H₄³⁺ as a rectangle: a lower bound from the local energy, built term by term

An electron moves around these fixed nuclei, with positions (x, y, z) in bohr:
  1: charge 1 at (1.12, 0.8, 0)
  2: charge 1 at (1.12, −0.8, 0)
  3: charge 1 at (−1.12, 0.8, 0)
  4: charge 1 at (−1.12, −0.8, 0)
E is the ground-state energy. In atomic units, without the constant repulsion between the nuclei, H = −∇²/2 + V, where V is the sum over the nuclei of −(charge)/(distance from the nucleus). Write Δ for ∇².
A variational calculation with many Gaussians gives E ≈ −2.2096 (computed). The task is to prove a lower bound without a basis set.

Terms that are alike share a coefficient, and are written as sums:
  Σ is over all the nuclei
  Σ_K is over the pairs (1, 2) and (3, 4), 1.6 apart
  Σ_L is over the pairs (1, 3) and (2, 4), 2.2 apart
  Σ_M is over the pairs (1, 4) and (2, 3), 2.8 apart
Inside a sum, a is the electron's distance from the first nucleus and b from the second. So |∇a| = 1 and Δa = 2/a, and c = ∇a·∇b is the cosine of the angle between the directions to the two nuclei. Also r² = x² + y² + z².

The local energy of φ = exp(−S) is
  W = Hφ/φ = V + ΔS/2 − |∇S|²/2.
For any state ψ, integration by parts gives ⟨ψ|H − W|ψ⟩ = ∫|∇ψ − ψ∇φ/φ|²/2 ≥ 0, so E ≥ inf W (Barta's inequality). Here S must be finite inside the region. It may have cusps, but no kink across a surface, which would add a delta function to W. W is concave in the coefficients of S, so optimizing them is a convex problem with one constraint for each configuration, and only a few constraints are active. Adding a multiple of f to S changes W at the rate Δf/2 − ∇S·∇f. It can raise the best bound by at most its coefficient times the sum of these rates, weighted by the active constraints' Lagrange multipliers. Limits are for ε → 0⁺. Where W diverges, the constraint is that its leading coefficient is not negative, and the rates are those of that coefficient. The rates use the printed coefficients. Multipliers and optimized values are only computed. The multipliers add up to 1, apart from those where W diverges, and negligible ones are left out. “Proved” means that W ≥ the bound was verified for all configurations by interval arithmetic on boxes, with 1/r as a coordinate far away, and with each pole bounded through its coefficient. Proved bounds are rounded down, and the gaps and their percentages come from the bounds and E as printed.

Start with S = α Σ(a), a product of orbitals on all the nuclei. W's poles at the nuclei must not be negative, so α ≥ 1. But far away all the ∇a are parallel, so |∇S|² tends to at least 16, and the best bound is only −8. S needs each cusp only near its own nucleus.

Each new term comes from a scan of simple ones, with additive constants sized from the variational calculation. Every candidate in turn is added, with all the coefficients roughly optimized, and one is picked by how close its bound comes to the computed E, with a penalty for a long formula. The other candidates shown are sampled afterwards, favouring those that gain, but leaving out any that beat it or nearly tie. Pairs of the candidates shown are tried too, though some may be skipped. A pair is kept only if it looks clearly better than those tried that include the term picked and have no tiny coefficient. The search also tries dropping a term that it added earlier, or changing any additive constant in it. These tries are reported only when they are adopted.

Round 1. About 120 candidates are tried for a term βf, including these:
  f = Σ_K(ln(3 + (a − b)²)), Δf = Σ_K(4(a − b)/(a(3 + (a − b)²)) − 4(a − b)/(b(3 + (a − b)²)) + 4(1 − c)/(3 + (a − b)²) + 8(a − b)²(c − 1)/(3 + (a − b)²)²).
  f = ln(Σ(exp(−0.8a))), for which, with m for the sum, ∇m = Σ((−0.8 exp(−0.8a))∇a), Δm = Σ((0.64 − 1.6/a) exp(−0.8a)) and Δf = Δm/m − |∇m|²/m².
  f = x²y²/(0.3 + r²)², Δf = 2x²/(0.3 + r²)² + 2y²/(0.3 + r²)² − 44x²y²/(0.3 + r²)³ + 24r²x²y²/(0.3 + r²)⁴.
  f = Σ_K(ab/(0.3 + a + b)), Δf = Σ_K(2a/(b(0.3 + a + b)) + 2b/(a(0.3 + a + b)) + 2c/(0.3 + a + b) − 2a(2 + c)/(0.3 + a + b)² − 2b(2 + c)/(0.3 + a + b)² + 4ab(1 + c)/(0.3 + a + b)³).
  f = ln(Σ(1/(5 + a)⁴)), for which, with m for the sum, ∇m = Σ((−4/(5 + a)⁵)∇a), Δm = Σ(20/(5 + a)⁶ − 8/(a(5 + a)⁵)) and Δf = Δm/m − |∇m|²/m².
  f = z²/(1 + r²), Δf = 2/(1 + r²) − 14z²/(1 + r²)² + 8r²z²/(1 + r²)³.
With all the coefficients optimized again:
  f | best β | bound
  Σ_K(ln(3 + (a − b)²)) | −0.77 | −3.45
  ln(Σ(exp(−0.8a))) | −1.9 | −2.27
  x²y²/(0.3 + r²)² | no gain (meaning under about 1% of what is left to gain)
  Σ_K(ab/(0.3 + a + b)) | 1.5 | −3.14
  ln(Σ(1/(5 + a)⁴)) | −2.7 | −2.34
  z²/(1 + r²) | no gain
Keep ln(Σ(exp(−0.8a))), so that S = α Σ(a) + β ln(Σ(exp(−0.8a))).
With β = −1.94 and α = 0.05, E ≥ −2.269 is proved, which leaves a gap of 0.059 to the computed E.
At the optimum, the active constraints are:
  (1) (0.57, 0, 0.72), 1.2 from nuclei 1 and 2: multiplier 0.71
  (2) (1.5, 1, 0), 0.43 from nucleus 1: multiplier 0.29

Round 2. About 110 candidates are tried for a term γf, including these:
  f = Σ_M(ab/(a + b)), Δf = Σ_M(2a/(b(a + b)) + 2b/(a(a + b)) + 2c/(a + b) − 2a(2 + c)/(a + b)² − 2b(2 + c)/(a + b)² + 4ab(1 + c)/(a + b)³).
  f = z²/√(0.3 + r²), Δf = −7z²/((0.3 + r²)√(0.3 + r²)) + 3r²z²/((0.3 + r²)²√(0.3 + r²)) + 2/√(0.3 + r²).
  f = Σ_K(ln(1 + (a − b)²)), Δf = Σ_K(4(a − b)/(a(1 + (a − b)²)) − 4(a − b)/(b(1 + (a − b)²)) + 4(1 − c)/(1 + (a − b)²) + 8(a − b)²(c − 1)/(1 + (a − b)²)²).
  f = Σ_L(1/(3 + ab)), Δf = Σ_L(−2a/(b(3 + ab)²) − 2b/(a(3 + ab)²) − 2c/(3 + ab)² + 2a²/(3 + ab)³ + 2b²/(3 + ab)³ + 4abc/(3 + ab)³).
  f = Σ(√(3 + a²)), Δf = Σ(3/√(3 + a²) − a²/((3 + a²)√(3 + a²))).
  f = Σ_M((a − b)²), Δf = Σ_M(12 − 4a/b − 4b/a − 4c).
  f = Σ_K(ln(a + b)), Δf = Σ_K(2/(a(a + b)) + 2/(b(a + b)) − 2(1 + c)/(a + b)²).
With all the coefficients optimized again:
  f | rates at (1), (2) | weighted sum | best γ | bound
  Σ_M(ab/(a + b)) | −0.17, −0.093 | −0.15 | −0.16 | −2.257
  z²/√(0.3 + r²) | −1.0, 0.53 | −0.56 | −0.0062 | −2.265
  Σ_K(ln(1 + (a − b)²)) | 2.4, −1.5 | 1.3 | 0.011 | −2.259
  Σ_L(1/(3 + ab)) | 0.013, 0.069 | 0.029 | 0.45 | −2.259
  Σ(√(3 + a²)) | 1.06, −1.84 | 0.22 | 0.15 | −2.239
  Σ_M((a − b)²) | 5.2, −10 | 0.79 | 0.0071 | −2.266
  Σ_K(ln(a + b)) | 0.035, −0.73 | −0.19 | −0.090 | −2.255
Keep Σ(√(3 + a²)), so that S = α Σ(a) + β ln(Σ(exp(−0.8a))) + γ Σ(√(3 + a²)).
With γ = 0.15, β = −2.123 and α = −0.082, E ≥ −2.241 is proved, which leaves a gap of 0.031.
At the optimum, the active constraints are:
  (1) (0.4, 0, 0), 1.1 from nuclei 1 and 2: multiplier 0.44
  (2) (0.9, 0, 1.7), 1.9 from nuclei 1 and 2: multiplier 0.28
  (3) (1.46, 0.97, 0), 0.38 from nucleus 1: multiplier 0.28

Round 3. About 110 candidates are tried for a term δf, including these:
  f = Σ_L(ln(1 + (a − b)²)), Δf = Σ_L(4(a − b)/(a(1 + (a − b)²)) − 4(a − b)/(b(1 + (a − b)²)) + 4(1 − c)/(1 + (a − b)²) + 8(a − b)²(c − 1)/(1 + (a − b)²)²).
  f = ln(Σ(1/(0.5 + a²))), for which, with m for the sum, ∇m = Σ((−2a/(0.5 + a²)²)∇a), Δm = Σ(8a²/(0.5 + a²)³ − 6/(0.5 + a²)²) and Δf = Δm/m − |∇m|²/m².
  f = Σ_K(ln(1 + (a − b)²)).
  f = Σ_L(ln(0.3 + (a − b)²)), Δf = Σ_L(4(a − b)/(a(0.3 + (a − b)²)) − 4(a − b)/(b(0.3 + (a − b)²)) + 4(1 − c)/(0.3 + (a − b)²) + 8(a − b)²(c − 1)/(0.3 + (a − b)²)²).
  f = x²/(0.3 + r²)², Δf = 2/(0.3 + r²)² − 28x²/(0.3 + r²)³ + 24r²x²/(0.3 + r²)⁴.
  f = ln(Σ(a)), for which, with m for the sum, ∇m = Σ((1)∇a), Δm = Σ(2/a) and Δf = Δm/m − |∇m|²/m².
  f = y²/(3 + r²)², Δf = 2/(3 + r²)² − 28y²/(3 + r²)³ + 24r²y²/(3 + r²)⁴.
With all the coefficients optimized again:
  f | rates at (1), (2), (3) | weighted sum | best δ | bound
  Σ_L(ln(1 + (a − b)²)) | 1.13, 0.0527, −2.28 | −0.13 | no gain
  ln(Σ(1/(0.5 + a²))) | −0.059, 0.92, −1.3 | −0.13 | −0.0065 | −2.2386
  Σ_K(ln(1 + (a − b)²)) | 3.1, 1.1, −1.7 | 1.2 | 0.013 | −2.2292
  Σ_L(ln(0.3 + (a − b)²)) | −1.8, −0.80, −2.9 | −1.8 | no gain
  x²/(0.3 + r²)² | −11, 0.13, 0.21 | −4.7 | −0.00014 | −2.2389
  ln(Σ(a)) | 0.55, −0.40, −0.34 | 0.035 | 0.052 | −2.2384
  y²/(3 + r²)² | 0.10, 0.022, −0.0069 | 0.048 | 0.32 | −2.2252
Keep y²/(3 + r²)², so that S = α Σ(a) + β ln(Σ(exp(−0.8a))) + γ Σ(√(3 + a²)) + δy²/(3 + r²)².
With δ = 0.32, γ = 0.15, β = −2.145 and α = −0.09, E ≥ −2.2259 is proved, which leaves a gap of 0.016.
At the optimum, the active constraints are:
  (1) (0, 0.53, 0), 1.2 from nuclei 1 and 3: multiplier 0.34
  (2) (0.9, 0, 1.7), 1.9 from nuclei 1 and 2: multiplier 0.26
  (3) (1.38, 1.08, 0), 0.38 from nucleus 1: multiplier 0.26
  (4) (0.5, 0, 0), 1.0 from nuclei 1 and 2: multiplier 0.14

Round 4. About 100 candidates are tried for a term ηf, including these:
  f = Σ_L(1/(a² + b²)), Δf = Σ_L(−12/(a² + b²)² + 8a²/(a² + b²)³ + 8b²/(a² + b²)³ + 16abc/(a² + b²)³).
  f = Σ_M(ln(a² + b²)), Δf = Σ_M(12/(a² + b²) − 4a²/(a² + b²)² − 4b²/(a² + b²)² − 8abc/(a² + b²)²).
  f = Σ_M((a − b)⁴), Δf = Σ_M(8(a − b)³/a − 8(a − b)³/b + 24(1 − c)(a − b)²).
  f = Σ_K(ln(1 + (a − b)²)).
With all the coefficients optimized again:
  f | rates at (1), (2), (3), (4) | weighted sum | best η | bound
  Σ_L(1/(a² + b²)) | −0.83, 0.18, 0.24, −0.31 | −0.22 | −0.028 | −2.2221
  Σ_M(ln(a² + b²)) | 2.2, −1.4, −1.6, 2.7 | 0.35 | 0.015 | −2.2229
  Σ_M((a − b)⁴) | 14, 12, −180, 28 | −35 | −0.00021 | −2.2202
  Σ_K(ln(1 + (a − b)²)) | −0.252, 1.05, −2.03, 3.28 | 0.12 | no gain
Keep Σ_M((a − b)⁴), so that S = α Σ(a) + β ln(Σ(exp(−0.8a))) + γ Σ(√(3 + a²)) + δy²/(3 + r²)² + η Σ_M((a − b)⁴).
With η = −0.0002, δ = 0.35, γ = 0.156, β = −2.096 and α = −0.0853, E ≥ −2.2205 is proved, which leaves a gap of 0.011.
At the optimum, the active constraints are:
  (1) (1.15, 1.02, 0.41), 0.47 from nucleus 1: multiplier 0.39
  (2) (0.7, 0, 0), 0.90 from nuclei 1 and 2: multiplier 0.26
  (3) (1.3, 0, 1.7), 1.9 from nuclei 1 and 2: multiplier 0.23
  (4) (0, 0.7, 0), 1.1 from nuclei 1 and 3: multiplier 0.12

Round 5. About 100 candidates are tried for a term ζf, including these:
  f = Σ_M(ab/(a + b)).
  f = Σ_L((a − b)⁴), Δf = Σ_L(8(a − b)³/a − 8(a − b)³/b + 24(1 − c)(a − b)²).
  f = y²/√(1 + r²), Δf = −7y²/((1 + r²)√(1 + r²)) + 3r²y²/((1 + r²)²√(1 + r²)) + 2/√(1 + r²).
  f = x²/√(3 + r²), Δf = −7x²/((3 + r²)√(3 + r²)) + 3r²x²/((3 + r²)²√(3 + r²)) + 2/√(3 + r²).
  f = Σ_L(1/(3 + ab)).
  f = Σ_K(ab/(a + b)), Δf = Σ_K(2a/(b(a + b)) + 2b/(a(a + b)) + 2c/(a + b) − 2a(2 + c)/(a + b)² − 2b(2 + c)/(a + b)² + 4ab(1 + c)/(a + b)³).
  f = Σ_L(1/(1 + ab)), Δf = Σ_L(−2a/(b(1 + ab)²) − 2b/(a(1 + ab)²) − 2c/(1 + ab)² + 2a²/(1 + ab)³ + 2b²/(1 + ab)³ + 4abc/(1 + ab)³).
With all the coefficients optimized again:
  f | rates at (1), (2), (3), (4) | weighted sum | best ζ | bound
  Σ_M(ab/(a + b)) | 0.0465, 0.511, −1.04, 0.210 | −0.063 | −0.034 | −2.2191
  Σ_L((a − b)⁴) | 7.2, 24, 9.2, 0 | 11 | 0.00020 | −2.2189
  y²/√(1 + r²) | −0.58, 0.82, 0.42, −0.43 | 0.032 | no gain
  x²/√(3 + r²) | −0.11, 0.31, −0.12, 0.54 | 0.075 | 0.0040 | −2.2201
  Σ_L(1/(3 + ab)) | 0.0372, −0.143, 0.156, −0.0493 | 0.0073 | 0.094 | −2.2198
  Σ_K(ab/(a + b)) | 0.041, 0.34, −0.94, 0.58 | −0.042 | −0.011 | −2.2200
  Σ_L(1/(1 + ab)) | 0.35, −0.25, 0.29, −0.16 | 0.12 | 0.0060 | −2.2196
Keep Σ_L((a − b)⁴), so that S = α Σ(a) + β ln(Σ(exp(−0.8a))) + γ Σ(√(3 + a²)) + δy²/(3 + r²)² + η Σ_M((a − b)⁴) + ζ Σ_L((a − b)⁴).
With ζ = 0.0002, η = −0.00032, δ = 0.34, γ = 0.152, β = −2.08 and α = −0.0792, E ≥ −2.2194 is proved, which leaves a gap of 0.0098.
At the optimum, the active constraints are:
  (1) (1.22, 0.78, 0.5), 0.51 from nucleus 1: multiplier 0.31
  (2) (1.4, 0, 1.6), 1.8 from nuclei 1 and 2: multiplier 0.26
  (3) (0, 0.7, 0), 1.1 from nuclei 1 and 3: multiplier 0.2
  (4) (0.8, 0, 0), 0.86 from nuclei 1 and 2: multiplier 0.18
  (5) (1.4, 0.84, 0), 0.28 from nucleus 1: multiplier 0.05

Round 6. About 100 candidates are tried for a term κf, including these:
  f = Σ_K((a − b)²), Δf = Σ_K(12 − 4a/b − 4b/a − 4c).
  f = x²y²/(0.3 + r²)².
  f = z²/(0.3 + r²)², Δf = 2/(0.3 + r²)² − 28z²/(0.3 + r²)³ + 24r²z²/(0.3 + r²)⁴.
  f = Σ_K(ln(a + b)).
  f = ln(1 + r²), Δf = 6/(1 + r²) − 4r²/(1 + r²)².
  f = Σ_L(ln(3 + (a − b)²)), Δf = Σ_L(4(a − b)/(a(3 + (a − b)²)) − 4(a − b)/(b(3 + (a − b)²)) + 4(1 − c)/(3 + (a − b)²) + 8(a − b)²(c − 1)/(3 + (a − b)²)²).
  f = Σ_L(ln(a² + b²)), Δf = Σ_L(12/(a² + b²) − 4a²/(a² + b²)² − 4b²/(a² + b²)² − 8abc/(a² + b²)²).
With all the coefficients optimized again:
  f | rates at (1), (2), (3), (4), (5) | weighted sum | best κ | bound
  Σ_K((a − b)²) | −0.64, 1.0, −0.37, 4.0, −4.8 | 0.47 | 0.0087 | −2.2168
  x²y²/(0.3 + r²)² | −0.21, 0.084, 0.79, 0.72, −0.31 | 0.23 | 0.0016 | −2.2186
  z²/(0.3 + r²)² | 0.028, 0.075, 1.6, 1.1, 0.11 | 0.55 | 0.0018 | −2.2182
  Σ_K(ln(a + b)) | −0.25, −0.92, 0.39, 1.4, 0.16 | 0.021 | no gain
  ln(1 + r²) | −0.495, −0.902, 1.14, 1.31, −0.913 | 0.030 | no gain
  Σ_L(ln(3 + (a − b)²)) | −0.84, −0.072, 1.8, −0.51, −2.2 | −0.12 | −0.0093 | −2.2185
  Σ_L(ln(a² + b²)) | −0.69, −1.5, 2.5, 1.5, −1.4 | 0.096 | 0.0074 | −2.2185
Keep Σ_K((a − b)²), so that S = α Σ(a) + β ln(Σ(exp(−0.8a))) + γ Σ(√(3 + a²)) + δy²/(3 + r²)² + η Σ_M((a − b)⁴) + ζ Σ_L((a − b)⁴) + κ Σ_K((a − b)²).
With κ = 0.009, ζ = 0.0007, η = −0.00073, δ = 0.12, γ = 0.15, β = −2.107 and α = −0.0836, E ≥ −2.217 is proved, which leaves a gap of 0.0074.
At the optimum, the active constraints are:
  (1) (0.79, 0.6, 0.64), 0.75 from nucleus 1: multiplier 0.51
  (2) (1.22, 0, 1.43), 1.6 from nuclei 1 and 2: multiplier 0.33
  (3) (0.27, 0.68, 0), 0.86 from nucleus 1: multiplier 0.12
  (4) (1.23, 0.76, 0), 0.12 from nucleus 1: multiplier 0.04

Round 7. About 100 candidates are tried for a term νf, including these:
  f = Σ_L(ln(0.3 + ab)), Δf = Σ_L(2a/(b(0.3 + ab)) + 2b/(a(0.3 + ab)) + 2c/(0.3 + ab) − a²/(0.3 + ab)² − b²/(0.3 + ab)² − 2abc/(0.3 + ab)²).
  f = z²/√(3 + r²), Δf = −7z²/((3 + r²)√(3 + r²)) + 3r²z²/((3 + r²)²√(3 + r²)) + 2/√(3 + r²).
  f = ln(Σ(1/(5 + a²))), for which, with m for the sum, ∇m = Σ((−2a/(5 + a²)²)∇a), Δm = Σ(8a²/(5 + a²)³ − 6/(5 + a²)²) and Δf = Δm/m − |∇m|²/m².
  f = Σ_M((a − b)²).
  f = x²/√(1 + r²), Δf = −7x²/((1 + r²)√(1 + r²)) + 3r²x²/((1 + r²)²√(1 + r²)) + 2/√(1 + r²).
Two more from the sample are left out, because their weighted sums of rates are unreliable.
With all the coefficients optimized again:
  f | rates at (1), (2), (3), (4) | weighted sum | best ν | bound
  Σ_L(ln(0.3 + ab)) | −0.26, −1.6, 0.75, 22 | 0.31 | 0.0044 | −2.2161
  z²/√(3 + r²) | −0.22, −1.2, 0.53, 0.44 | −0.43 | −0.0070 | −2.2149
  ln(Σ(1/(5 + a²))) | −0.078, 0.30, −0.23, −0.12 | 0.027 | 0.12 | −2.2147
  Σ_M((a − b)²) | 2.8, 1.9, 4.5, −43 | 0.88 | 0.0052 | −2.2149
  x²/√(1 + r²) | 0.30, −0.093, 0.78, −1.5 | 0.16 | 0.0094 | −2.2159
Keep ln(Σ(1/(5 + a²))), so that S = α Σ(a) + β ln(Σ(exp(−0.8a))) + γ Σ(√(3 + a²)) + δy²/(3 + r²)² + η Σ_M((a − b)⁴) + ζ Σ_L((a − b)⁴) + κ Σ_K((a − b)²) + ν ln(Σ(1/(5 + a²))).
With ν = 0.12, κ = 0.012, ζ = 0.00085, η = −0.00084, δ = 0.05, γ = 0.164, β = −2.129 and α = −0.0857, E ≥ −2.2149 is proved, which leaves a gap of 0.0053.

In all, S = −0.0857 Σ(a) − 2.129 ln(Σ(exp(−0.8a))) + 0.164 Σ(√(3 + a²)) + 0.05y²/(3 + r²)² − 0.00084 Σ_M((a − b)⁴) + 0.00085 Σ_L((a − b)⁴) + 0.012 Σ_K((a − b)²) + 0.12 ln(Σ(1/(5 + a²)))
gives E ≥ −2.2149. The gap is 0.24% of the binding energy, −E.